Tsirelson's bound for a Bell operator with 3 + 3 observables

Hermitian operators Aᵢ on one system and Bⱼ on another all square to 1. Let E₀ be the least mean of H over all such operators and all states. Does the bound for numbers ±1 still hold?
  (a) H = A₁(B₁ + 2B₂ + B₃) + A₂(B₁ + B₂ − B₃) + A₃(2B₁ − B₂ − 2B₃)
  (b) H = A₁(2B₁ + B₂ + B₃) + A₂(2B₁ + 2B₂ + B₃) + A₃(2B₁ + 2B₂ − 2B₃)
  (c) H = A₁(B₁ + B₂ + B₃) + A₂(2B₁ − 2B₂ + B₃) + A₃(B₁ − 2B₂ − 2B₃)
  (d) H = A₁(B₁ + B₂ + 2B₃) + A₂(B₁ − B₂ − B₃) + A₃(2B₁ − 2B₂ + 2B₃)

Bounds are rounded outwards (lower ones down, upper ones up). Percentages come from the rounded numbers as printed.

(a) Write H = Σ AᵢCᵢ. With numbers ±1, the best A's give −Σ|Cᵢ|, and B₁ = 1 loses nothing. The signs of the B's give Σ|Cᵢ| = 6 for +++, 8 for ++−, 2 for +−+, 8 for +−−. So classically H ≥ −8.

For operators, with braces for anticommutators,
  C₁² = 6 + 2{B₁, B₂} + {B₁, B₃} + 2{B₂, B₃}
  C₂² = 3 + {B₁, B₂} − {B₁, B₃} − {B₂, B₃}
  C₃² = 9 − 2{B₁, B₂} − 4{B₁, B₃} + 2{B₂, B₃}
Weights are chosen roughly in proportion to 1/√⟨Cᵢ²⟩ at a numerical minimum of ⟨H⟩. The anticommutators cancel or fit into squares: W = 3C₁² + 4C₂² + 2C₃² = 48 + 6{B₁, B₂} − 9{B₁, B₃} + 6{B₂, B₃} = 70 − [(−3B₁ + 2B₂ − 3B₃)²] ≤ 70. As ⟨AᵢCᵢ⟩² ≤ ⟨Cᵢ²⟩, Cauchy–Schwarz gives ⟨H⟩² ≤ (1/3 + 1/4 + 1/2)·70 = 455/6, and E₀ ≥ −8.7083.

In a singlet, spin components along unit vectors a and b have the mean product −a·b, so an Aᵢ along Cᵢ gives minus its length. With Pauli matrices Z and X, take B₁ = Z, B₂ = X, B₃ = −(4/5)Z + (3/5)X. Then
  C₁ = (1/5)Z + (13/5)X, of length √170/5
  C₂ = (9/5)Z + (2/5)X, of length √85/5
  C₃ = (18/5)Z − (11/5)X, of length √445/5
and ⟨H⟩ ≤ −8.6705, which breaks the classical bound.

Hence −8.7083 ≤ E₀ ≤ −8.6705, a gap of 5.6% of the trial state's violation of the classical bound (8.6705 − 8 = 0.6705).

(b) The signs of the B's give Σ|Cᵢ| = 11 for +++, 11 for ++−, 5 for +−+, 3 for +−−. So classically H ≥ −11.

For operators,
  C₁² = 6 + 2{B₁, B₂} + 2{B₁, B₃} + {B₂, B₃}
  C₂² = 9 + 4{B₁, B₂} + 2{B₁, B₃} + 2{B₂, B₃}
  C₃² = 12 + 4{B₁, B₂} − 4{B₁, B₃} − 4{B₂, B₃}
Then W = 4C₁² + 3C₂² + 3C₃² = 87 + 32{B₁, B₂} + 2{B₁, B₃} − 2{B₂, B₃} = 152 − [(−2B₁ + 2B₂ + B₃)² + 28(B₁ − B₂)²] ≤ 152. So ⟨H⟩² ≤ (1/4 + 1/3 + 1/3)·152 = 418/3, and E₀ ≥ −11.8040.

Take B₁ = Z, B₂ = Z, B₃ = X. Then
  C₁ = 3Z + X, of length √10
  C₂ = 4Z + X, of length √17
  C₃ = 4Z − 2X, of length 2√5
and ⟨H⟩ = −2√5 − √10 − √17 ≤ −11.7575, which breaks the classical bound.

Hence −11.8040 ≤ E₀ ≤ −11.7575, a gap of 6.1% of the trial state's violation of the classical bound (11.7575 − 11 = 0.7575).

(c) The signs of the B's give Σ|Cᵢ| = 7 for +++, 3 for ++−, 7 for +−+, 9 for +−−. So classically H ≥ −9.

For operators,
  C₁² = 3 + {B₁, B₂} + {B₁, B₃} + {B₂, B₃}
  C₂² = 9 − 4{B₁, B₂} + 2{B₁, B₃} − 2{B₂, B₃}
  C₃² = 9 − 2{B₁, B₂} − 2{B₁, B₃} + 4{B₂, B₃}
Then W = 2C₁² + C₂² + C₃² = 24 − 4{B₁, B₂} + 2{B₁, B₃} + 4{B₂, B₃} = 36 − [2(B₁ + 2B₂ − B₃)²] ≤ 36. So ⟨H⟩² ≤ (1/2 + 1 + 1)·36 = 90, and E₀ ≥ −3√10 ≥ −9.4869.

Take B₁ = Z, B₂ = −(4/5)Z − (3/5)X, B₃ = −X. Then
  C₁ = (1/5)Z − (8/5)X, of length √65/5
  C₂ = (18/5)Z + (1/5)X, of length √13
  C₃ = (13/5)Z + (16/5)X, of length √17
and ⟨H⟩ = −√13 − √17 − √65/5 ≤ −9.3411, which breaks the classical bound.

Hence −9.4869 ≤ E₀ ≤ −9.3411, a gap of 43% of the trial state's violation of the classical bound (9.3411 − 9 = 0.3411).

(d) The signs of the B's give Σ|Cᵢ| = 7 for +++, 3 for ++−, 9 for +−+, 7 for +−−. So classically H ≥ −9.

For operators,
  C₁² = 6 + {B₁, B₂} + 2{B₁, B₃} + 2{B₂, B₃}
  C₂² = 3 − {B₁, B₂} − {B₁, B₃} + {B₂, B₃}
  C₃² = 12 − 4{B₁, B₂} + 4{B₁, B₃} − 4{B₂, B₃}
Then W = 2C₁² + 3C₂² + C₃² = 33 − 5{B₁, B₂} + 5{B₁, B₃} + 3{B₂, B₃} = 48 − [(1/3)(5B₁ + 3B₂ − 3B₃)² + (2/3)B₁²] ≤ 48. So ⟨H⟩² ≤ (1/2 + 1/3 + 1)·48 = 88, and E₀ ≥ −2√22 ≥ −9.3809.

Take B₁ = Z, B₂ = −(4/5)Z − (3/5)X, B₃ = (4/5)Z − (3/5)X. Then
  C₁ = (9/5)Z − (9/5)X, of length 9√2/5
  C₂ = Z + (6/5)X, of length √61/5
  C₃ = (26/5)Z, of length 26/5
and ⟨H⟩ = −26/5 − 9√2/5 − √61/5 ≤ −9.3076, which breaks the classical bound.

Hence −9.3809 ≤ E₀ ≤ −9.3076, a gap of 24% of the trial state's violation of the classical bound (9.3076 − 9 = 0.3076).